Bound states of a network with eleven attractive vertices and one lead

The wires are AB, AK, CD, DE, DF, DG, FH, GI, GJ, JL, JM of length 1; AC, IK, KN of length 2. A half-infinite lead starts at L. A continuous ψ has the energy ∫ψ′² + Σαψ(vertex)², with α = −2 at A, B, C, D, I and L; α = −1 at E, F, G, H and K; α = 0 at J, M and N. Count the levels λ = −κ² below the continuum, and bound them.

Bounds on λ and κ are rounded outwards (lower ones down, upper ones up), and for the supersolution κ coth κℓ is rounded down and κ/sinh κℓ up. Percentages and factors come from the printed bounds, and are rounded up.

For given vertex values, named after the vertices, the least energy is approached with ψ linear on the wires and nearly constant on the leads:

A²/2 − B² − C²/2 + 2D² + F² + 2G² − I²/2 + 3J² + K² − L² + M² + N²/2 − 2AB − AC − 2AK − 2CD − 2DE − 2DF − 2DG − 2FH − 2GI − 2GJ − IK − 2JL − 2JM − KN
= −(B + A)² − (L + J)² + (M − J)² + 3(J − G/3)² + (1/2)(N − K)² + (3/2)(A − C/3 − 2K/3)² − (2/3)(C + 3D/2 + K/2)² + (F − D − H)² − (H + D)² + (5/3)(G − 3D/5 − 3I/5)² − (11/10)(I + 6D/11 + 5K/11)² + (5/22)(K + 17D/5)² + (3/5)(D − 5E/3)² − (5/3)E².

With six negative squares, there are exactly six negative levels.

Cutting every wire at its midpoint lowers all levels, and forcing ψ = 0 at a vertex's neighbours raises the lowest. Either way, each attractive vertex is left at the centre of a star, whose κ solves one equation.

vertex | cut star | pinned star
A | κ[2 tanh(κ/2) + tanh(κ)] = 2, κ ≤ 1.107 | unbound: Σ1/ℓ = 5/2 ≥ 2
B | κ[tanh(κ/2)] = 2, κ ≤ 2.4 | κ[coth(κ)] = 2, κ ≥ 1.91
C, I | κ[tanh(κ/2) + tanh(κ)] = 2, κ ≤ 1.362 | κ[coth(κ) + coth(2κ)] = 2, κ ≥ 0.742
D | κ[4 tanh(κ/2)] = 2, κ ≤ 1.044 | unbound: Σ1/ℓ = 4 ≥ 2
E, H | κ[tanh(κ/2)] = 1, κ ≤ 1.544 | unbound: Σ1/ℓ = 1 ≥ 1
F | κ[2 tanh(κ/2)] = 1, κ ≤ 1.044 | unbound: Σ1/ℓ = 2 ≥ 1
G | κ[3 tanh(κ/2)] = 1, κ ≤ 0.84 | unbound: Σ1/ℓ = 3 ≥ 1
K | κ[tanh(κ/2) + 2 tanh(κ)] = 1, κ ≤ 0.67 | unbound: Σ1/ℓ = 2 ≥ 1
L | κ[1 + tanh(κ/2)] = 2, κ ≤ 1.279 | κ[1 + coth(κ)] = 2, κ ≥ 0.796

So −5.76 ≤ λ₁ ≤ −3.64.

For given vertex values, the least energy plus κ²∫ψ² is a quadratic form. Its matrix Q has the diagonal α + κ×(leads) + Σκ coth κℓ and the off-diagonals −κ/sinh κℓ. At κ = 2.01, (κ coth κℓ, κ/sinh κℓ) is (2.083, 0.549) for ℓ = 1; (2.011, 0.073) for ℓ = 2. Rounded down and applied to (3, 20, 1, 1, 1, 1, 1, 1, 1, 1, 1, 1, 1, 1), Q gives

A: 4.177×3 − 0.549×(20 + 1) − 0.073×1 = 0.929
B: 0.083×20 − 0.549×3 = 0.013
C: 2.094×1 − 0.073×3 − 0.549×1 = 1.326
D: 6.332×1 − 0.549×(1 + 1 + 1 + 1) = 4.136
E: 1.083×1 − 0.549×1 = 0.534
F: 3.166×1 − 0.549×(1 + 1) = 2.068
G: 5.249×1 − 0.549×(1 + 1 + 1) = 3.602
H: 1.083×1 − 0.549×1 = 0.534
I: 2.094×1 − 0.549×1 − 0.073×1 = 1.472
J: 6.249×1 − 0.549×(1 + 1 + 1) = 4.602
K: 5.105×1 − 0.549×3 − 0.073×(1 + 1) = 3.312
L: 2.093×1 − 0.549×1 = 1.544
M: 2.083×1 − 0.549×1 = 1.534
N: 2.011×1 − 0.073×1 = 1.938

Such a positive vector with no negative row (a supersolution) makes Q positive semidefinite, so λ₁ ≥ −4.0401. In general Q has one negative pivot for each level below −κ². Take the pivots from A to N.

At κ = 2 they are 4.15, 0.0014, 2.01, 6.15, 1.03, 3.10, 5.17, 0.976, 2.02, 6.16, 0.927, 2.03, 2.02, 2.00, and at 1.999 the negative one is K's −13, so −4.0000 ≤ λ₁ ≤ −3.9960.
At κ = 1.218 they are 2.14, −0.840, 0.674, 2.88, 0.235, 1.49, 2.82, 0.015, 0.216, 2.85, 2.05, 0.429, 1.07, 1.21, and at 1.217 the negative ones are B's −0.84 and M's −0.63, so −1.4836 ≤ λ₂ ≤ −1.4810.
At κ = 1.041 they are 1.75, −1.07, 0.387, 1.53, −0.125, 2.93, 3.73, 0.062, 0.117, 2.97, 1.15, 0.094, 0.195, 0.746, and at 1.04 the negative ones are B's −1.1, E's −0.13 and M's −0.18, so −1.0837 ≤ λ₃ ≤ −1.0816.
At κ = 0.976 they are 1.61, −1.16, 0.285, 0.619, −0.889, 2.00, 3.22, −0.078, 0.114, 3.34, 1.60, 0.050, 0.057, 0.828, and at 0.975 the negative ones are B's −1.2, E's −0.93, H's −0.080 and M's −0.043, so −0.9526 ≤ λ₄ ≤ −0.9506.
At κ = 0.92 they are 1.50, −1.24, 0.200, −0.737, 1.30, 1.75, 2.99, −0.171, −0.014, 8.08, 4.09, 0.027, 0.168, 0.484, and at 0.919 the negative ones are B's −1.2, D's −0.77, H's −0.17, I's −0.016 and N's −3.7, so −0.8464 ≤ λ₅ ≤ −0.8445.
At κ = 0.648 they are 1.03, −1.71, −0.183, 7.30, 0.017, 0.310, −1.54, 2.77, −0.656, 3.32, 0.217, −0.535, 1.01, 0.142, and at 0.647 the negative ones are B's −1.7, C's −0.18, G's −2.9, I's −0.67, L's −0.57 and N's −0.15, so −0.4200 ≤ λ₆ ≤ −0.4186.

Against those upper bounds, κ² of the deepest cut stars overstates the binding energies by at most 45%, 61%, a factor of 2.3, 96%, a factor of 2.2 and a factor of 4.0, and the supersolution, with κ set just above the numerical ground state's, overstates the first by at most 1.2%.

With R the inverse of the zero-energy form's matrix, changing one α by −1/Rᵥᵥ makes that form singular, and a level passes through zero.

vertex | α | Rᵥᵥ | the count becomes
A | −2 | 8/5 | 7 for α < −21/8 ≈ −2.63
B | −2 | 3/5 | 7 for α < −11/3
C | −2 | −2/5 | 5 for α ≥ 1/2
D | −2 | 0 | 6 for every α
E | −1 | −3/5 | 5 for α ≥ 2/3
F | −1 | 0 | 6 for every α
G | −1 | 3/5 | 7 for α < −8/3
H | −1 | −1 | 5 for α ≥ 0
I | −2 | 0 | 6 for every α
J | 0 | 2/5 | 7 for α < −5/2
K | −1 | 22/5 | 7 for α < −27/22 ≈ −1.23
L | −2 | −3/5 | 5 for α ≥ −1/3
M | 0 | 7/5 | 7 for α < −5/7 ≈ −0.714
N | 0 | 32/5 | 7 for α < −5/32 ≈ −0.156